A particle in a floor plan of twelve rectangles

· · A · B ·
C D E F G H
I J K L · ·

The columns are 1, 2, 1, 1, 4 and 2 wide, and the rows, from the top, 2, 2 and 1 high. Bound the lowest eigenvalue λ of the continuum −∇² in the lettered region, with ψ = 0 on its walls. Where is the coarse lower bound's slack?

Bounds are rounded outwards (lower ones down, upper ones up). Gaps come from the printed bounds.

Enlarging the region lowers λ, so the enclosing 11×5 box gives λ ≥ π²(1/121 + 1/25) ≥ 0.4763. Rounding it into a disc of the same area 37 also lowers it (Faber–Krahn), so λ ≥ 2.4048²π/37 ≥ 0.4910. Along a wall-to-wall chord of length ℓ, the kinetic energy is at least π²/ℓ² per unit probability. Summed over the axis-parallel chords through a point, 1/ℓ² is 1/121 + 1/25 = 146/3025 in E; 1/121 + 1/16 = 137/1936 in G; 1/25 + 1/25 = 2/25 in K; 1/121 + 1/9 = 130/1089 in C, D and F; 1/16 + 1/16 = 1/8 in B; 1/25 + 1/9 = 34/225 in I, J and L; and no less in A and H. So λ ≥ 146π²/3025 ≥ 0.4763.

The inscribed 4×4 rectangle BG gives λ ≤ π²/8 ≤ 1.234. A better trial state mixes the normalized ground states of two rectangles, each extended by zero: u₁ on BG (4×4, level 1.234) and u₂ on CDEFGH (11×2, level 2.549). Where they overlap, (∫uᵢuⱼ, ∫∇uᵢ·∇uⱼ) is (0.406, 0.284) for u₁u₂. These are rounded to the safe side, and ψ = 5u₁ + u₂ has ∫ψ² ≥ 30.06 and ∫|∇ψ|² ≤ 36.239, so λ ≤ 1.206.

Hersch's method gives each shared edge its own number p, and adds p∫ψ² over that edge to the energy on one side and −p∫ψ² on the other, which changes nothing in total. Each rectangle then separates into intervals with these Robin coefficients at their ends (∞ at walls), and λ is at least the lowest rectangle's level. The table gives each interval's two coefficients and its ground state, with rounded constants and coordinates measured within the rectangle, and adds up the exact levels, each rounded down.

rectangle | x ends: ground state | y ends: ground state | level ≥
A | (∞, ∞): sin(πx) | (−2.97, ∞): sinh(2.97(2−y)) | 9.869 − 8.821 = 1.048
B | (∞, ∞): sin(πx/4) | (−0.18, ∞): sin(0.650(2−y)) | 0.616 + 0.423 = 1.039
C | (∞, −1.01): sinh(0.173x) | (0.56, ∞): sin(1.03(2−y)) | −0.031 + 1.068 = 1.037
D | (1.01, −0.42): sinh(0.306x + 0.31) | (0.65, ∞): sin(1.06(2−y)) | −0.094 + 1.124 = 1.030
E | (0.42, −0.15): cos(0.436x − 0.77) | (0.6, 2.97): sin(0.923(2−y) + 0.30) | 0.189 + 0.851 = 1.040
F | (0.15, −0.51): cosh(0.703x + 0.22) | (1.58, ∞): sin(1.24(2−y)) | −0.494 + 1.533 = 1.039
G | (0.51, 1.21): sin(0.495(4−x) + 0.39) | (∞, 0.18): sin(0.886y) | 0.245 + 0.784 = 1.029
H | (−1.21, ∞): sinh(1.19(2−x)) | (∞, ∞): sin(πy/2) | −1.415 + 2.467 = 1.052
I | (∞, −1.05): sinh(0.389x) | (∞, −0.56): sin(1.10y) | −0.152 + 1.209 = 1.057
J | (1.05, −0.28): sin(0.245x + 0.23) | (∞, −0.65): sin(0.990y) | 0.059 + 0.979 = 1.038
K | (0.28, −0.28): exp(0.28x) | (∞, −0.6): sin(1.05y) | −0.079 + 1.108 = 1.029
L | (0.28, ∞): sin(1.73(1−x)) | (∞, −1.58): sinh(1.40y) | 2.996 − 1.956 = 1.040

Hence λ ≥ 1.029, set by G and K. Subdividing tightens this. Each row below uses the optimal p on its grid for the lower bound, and Rayleigh–Ritz with piecewise biquadratic functions for the upper one. Graded parts grow as 1:3:5:… from both ends.

parts per side | numbers p | functions | lower | upper | gap/upper | time
1 | 14 | 29 | 1.034 | 1.139 | 9.2% | 9 ms
2 equal | 76 | 153 | 1.059 | 1.126 | 6.0% | 20 ms
4 equal | 344 | 689 | 1.087 | 1.119 | 2.9% | 40 ms
8 equal | 1456 | 2913 | 1.102 | 1.116 | 1.3% | 0.1 s
8 graded | 1456 | 2913 | 1.1083 | 1.1147 | 0.57% | 0.2 s
16 graded | 5984 | 11969 | 1.1125 | 1.1144 | 0.17% | 0.7 s

The certificate's 1.029 closes 86% of the gap between Faber–Krahn's 0.4910 and the upper bound 1.1144.

With undivided rectangles, the best p makes all 12 levels equal, and their Lagrange multipliers act as probabilities. On the best trial state the 12 inequalities have a total slack of 1.1144 − 1.034 ≈ 0.080. The shares, uncertified, are:

rectangle | multiplier | trial probability | slack
G | 49.5% | 53.3% | 73.8%
B | 36.8% | 41.3% | 7.6%
F | 5.6% | 2.0% | 13.2%
E | 3.3% | 1.2% | 1.3%
D | 2.1% | 0.9% | 0.2%
H | 1.0% | 0.8% | 3.0%
K | 0.6% | 0.2% | 0.2%
L | 0.5% | 0.1% | 0.6%
the other four together | 0.6% | 0.2% | 0.1%